Contact forces on a line: energy bounds for AAB, AAAB, AAAAB and AAAAAB with masses 2 : 1

Particles on a continuous line, at zero total momentum, have H = Σpᵢ²/2mᵢ − Σgᵢⱼ δ(xᵢ − xⱼ), with ħ = 1, masses m_A = 2 and m_B = 1, and couplings g_AA = 3 and g_AB = 2. Like particles are bosons. Bound the bottom E of the spectrum of AAB, AAAB, AAAAB and AAAAAB, and test its stability.

Bounds given as decimals are rounded outwards (lower ones down, upper ones up), and decimal values of ε down. Percentages come from the printed numbers.

Pairs. If the kinetic energy is shared out as Σaᵢⱼpᵢⱼ², with pᵢⱼ conjugate to xᵢ − xⱼ, each attractive pair contributes at least −g²/4a. With μ the reduced mass, the naive a = 1/[2μ(N − 1)], for N particles, drops the pairs' overall motion, and Hall and Post's a = (mᵢ + mⱼ)/(2μΣm) does not. Their optimized version also mixes spectators' momenta into each pᵢⱼ (particles are numbered alphabetically). Percentages are gaps to the best upper bound, relative to its size.
For AAB, the attractive pairs AA and AB get a = (1/4, 3/8) and E ≥ −9 + 2 × (−8/3) = −43/3 (58%), or a = (2/5, 9/20) and E ≥ −45/8 + 2 × (−20/9) = −725/72 (11%). With p₁₂ = (p₁ − p₂)/2 and p₁₃ = (p₁ − p₃)/2 + (1/4)p₂, the shares can be a = (0.44897, 0.40816), rounded down, and E ≥ −9.912 (9.5%).
For AAAB, the attractive pairs AA and AB get a = (1/6, 1/4) and E ≥ 3 × (−27/2) + 3 × (−4) = −105/2 (90%), or a = (2/7, 9/28) and E ≥ 3 × (−63/8) + 3 × (−28/9) = −791/24 (19%). With p₁₂ = (p₁ − p₂)/2 and p₁₄ = (p₁ − p₄)/2 + (1/4)(p₂ + p₃), the shares can be a = (0.3100, 0.2800), rounded down, and E ≥ −32.49 (18%).
For AAAAB, the attractive pairs AA and AB get a = (1/8, 3/16) and E ≥ 6 × (−18) + 4 × (−16/3) = −388/3 (110%), or a = (2/9, 1/4) and E ≥ 6 × (−81/8) + 4 × (−4) = −307/4 (25%). With p₁₂ = (p₁ − p₂)/2 and p₁₅ = (p₁ − p₅)/2 + (1/4)(p₂ + p₃ + p₄), the shares can be a = (0.23668, 0.21301), rounded down, and E ≥ −75.82 (23%).
For AAAAAB, the attractive pairs AA and AB get a = (1/10, 3/20) and E ≥ 10 × (−45/2) + 5 × (−20/3) = −775/3 (124%), or a = (2/11, 9/44) and E ≥ 10 × (−99/8) + 5 × (−44/9) = −5335/36 (28%). With p₁₂ = (p₁ − p₂)/2 and p₁₆ = (p₁ − p₆)/2 + (1/4)(p₂ + p₃ + p₄ + p₅), the shares can be a = (0.1914, 0.1718), rounded down, and E ≥ −146.7 (27%).

Orderings. Cut space into the orderings of the particles, and split each contact's g into shares y and y′ for the two orderings that meet there. In one ordering, give the particles numbers u that step up by y from left to right. Completing the squares |∂ᵢΨ + 2mᵢuᵢΨ|², with Σmu shifted to 0, absorbs those shares and leaves the energy ε = −2[Σmu² − (Σmu)²/Σm], so E ≥ min ε. One choice is y = g/2. Another is Barta's, 2mᵢuᵢ = −∂ᵢ ln ψ for ψ = exp(−Σκᵢⱼ|xᵢ − xⱼ|) with κ = μg, and then ε is ψ's local energy. Mirror images are counted together.
For AAB, κ = 3 (AA) and 4/3 (AB).
ordering | ε for y = g/2 | 2mu from ψ | its ε
AAB | −47/5 | −13/3, 5/3, 8/3 | −161/18
ABA | −8 | −13/3, 0, 13/3 | −169/18
Halving is limited by AAB, where u = (0, 3/2, 5/2) and E ≥ −2[43/4 − (11/2)²/5] = −47/5 (3.9%). Barta's choice is limited by ABA, and gives E ≥ −169/18 (3.7%).
For AAAB, κ = 3 (AA) and 4/3 (AB).
ordering | ε for y = g/2 | 2mu from ψ | its ε
AAAB | −201/7 | −22/3, −4/3, 14/3, 4 | −82/3
AABA | −181/7 | −22/3, −4/3, 4/3, 22/3 | −254/9
Halving is limited by AAAB, where u = (0, 3/2, 3, 4) and E ≥ −2[77/2 − 13²/7] = −201/7 (3.9%). Barta's choice is limited by AABA, and gives E ≥ −254/9 (2.1%).
For AAAAB, κ = 3 (AA) and 4/3 (AB).
ordering | ε for y = g/2 | 2mu from ψ | its ε
AAAAB | −574/9 | −31/3, −13/3, 5/3, 23/3, 16/3 | −61
AAABA | −535/9 | −31/3, −13/3, 5/3, 8/3, 31/3 | −187/3
AABAA | −58 | −31/3, −13/3, 0, 13/3, 31/3 | −565/9
Halving is limited by AAAAB, where u = (0, 3/2, 3, 9/2, 11/2) and E ≥ −2[373/4 − (47/2)²/9] = −574/9 (3.5%). Barta's choice is limited by AABAA, and gives E ≥ −565/9 (1.9%).
For AAAAAB, κ = 3 (AA) and 4/3 (AB).
ordering | ε for y = g/2 | 2mu from ψ | its ε
AAAAAB | −1310/11 | −40/3, −22/3, −4/3, 14/3, 32/3, 20/3 | −1030/9
AAAABA | −1246/11 | −40/3, −22/3, −4/3, 14/3, 4, 40/3 | −1046/9
AAABAA | −1214/11 | −40/3, −22/3, −4/3, 4/3, 22/3, 40/3 | −1054/9
Halving is limited by AAAAAB, where u = (0, 3/2, 3, 9/2, 6, 7) and E ≥ −2[184 − 37²/11] = −1310/11 (3.1%). Barta's choice is limited by AAABAA, and gives E ≥ −1054/9 (1.4%).

Best shares. Maximizing min ε, with y + y′ ≥ g at each contact, is a convex problem, whose solution is rounded here. The last column compares its multipliers with the orderings' probabilities in the best one-term trial state shown below, each rounded so that they add up to 1. For AAB:
ordering | y | ε | probability
AAB | 1.5, 0.936 | −9.049 | 0.759 / 0.761
ABA | 1.064, 1.064 | −9.057 | 0.241 / 0.239
So E ≥ −9.057, and with six decimals in y, E ≥ −9.05024 (0.0069%, 0.05 s).
For AAAB:
ordering | y | ε | probability
AAAB | 1.5, 1.5, 0.873 | −27.66 | 0.640 / 0.647
AABA | 1.5, 1, 1.127 | −27.65 | 0.360 / 0.353
So E ≥ −27.66, and with six decimals in y, E ≥ −27.6504 (0.0058%, 0.01 s).
For AAAAB:
ordering | y | ε | probability
AAAAB | 1.5, 1.5, 1.5, 0.809 | −61.64 | 0.565 / 0.573
AAABA | 1.5, 1.5, 0.936, 1.191 | −61.63 | 0.301 / 0.296
AABAA | 1.5, 1.064, 1.064, 1.5 | −61.65 | 0.134 / 0.131
So E ≥ −61.65, and with six decimals in y, E ≥ −61.6337 (0.0044%, 0.02 s).
For AAAAAB:
ordering | y | ε | probability
AAAAAB | 1.5, 1.5, 1.5, 1.5, 0.745 | −115.6 | 0.512 / 0.521
AAAABA | 1.5, 1.5, 1.5, 0.872, 1.255 | −115.5 | 0.265 / 0.261
AAABAA | 1.5, 1.5, 1, 1.128, 1.5 | −115.6 | 0.223 / 0.218
So E ≥ −115.6, and with six decimals in y, E ≥ −115.501 (0.0043%, 0.02 s).

Upper bounds. The state exp(−Σ c × gap between neighbours) is continuous if each rate c depends only on the two groups that the gap separates, and an ordering then has weight Π1/c, as does its mirror image.
For AAB, ψ has c = 13/3 (A|AB) and 8/3 (B|AA), and the weighted mean of its ε gives E ≤ −9.049. Rates (4.3, 2.7) give −9.04902, and a sum of six such terms gives −9.04962 (0.08 s).
For AAAB, ψ has c = 22/3 (A|AAB), 4 (B|AAA) and 26/3 (AA|AB), and the weighted mean of its ε gives E ≤ −470/17. A sum of six such terms gives −27.6488 (0.1 s).
For AAAAB, ψ has c = 31/3 (A|AAAB), 16/3 (B|AAAA), 44/3 (AA|AAB) and 13 (AB|AAA), and the weighted mean of its ε gives E ≤ −3143/51. A sum of six such terms gives −61.6310 (0.07 s).
For AAAAAB, ψ has c = 40/3 (A|AAAAB), 20/3 (B|AAAAA), 62/3 (AA|AAAB), 52/3 (AB|AAAA) and 22 (AAA|AAB), and the weighted mean of its ε gives E ≤ −5890/51. A sum of six such terms gives −115.496 (0.1 s).

Result. The same method bounds the fragments, whose energies are the break-up thresholds. For AAB, −9.05024 ≤ E ≤ −9.04962. The thresholds obey E(AA) ≥ −9/2 and E(AB) ≥ −4/3, so AAB is stable by at least 4.5. For AAAB, −27.6504 ≤ E ≤ −27.6488. The thresholds obey E(AAA) ≥ −18.0000, E(AAB) ≥ −9.0503 and E(AB) + E(AA) ≥ −5.8334, so AAAB is stable by at least 9.6. For AAAAB, −61.6337 ≤ E ≤ −61.6310. The thresholds obey E(AAAA) ≥ −45.0000, E(AAAB) ≥ −27.6504, E(AAA) + E(AB) ≥ −19.3334 and E(AAB) + E(AA) ≥ −13.5503, so AAAAB is stable by at least 16. For AAAAAB, −115.501 ≤ E ≤ −115.496. The thresholds obey E(AAAAA) ≥ −90.000, E(AAAAB) ≥ −61.634, E(AAAA) + E(AB) ≥ −46.334 and E(AAAB) + E(AA) ≥ −32.151, and the rest are no lower than the last, so AAAAAB is stable by at least 25.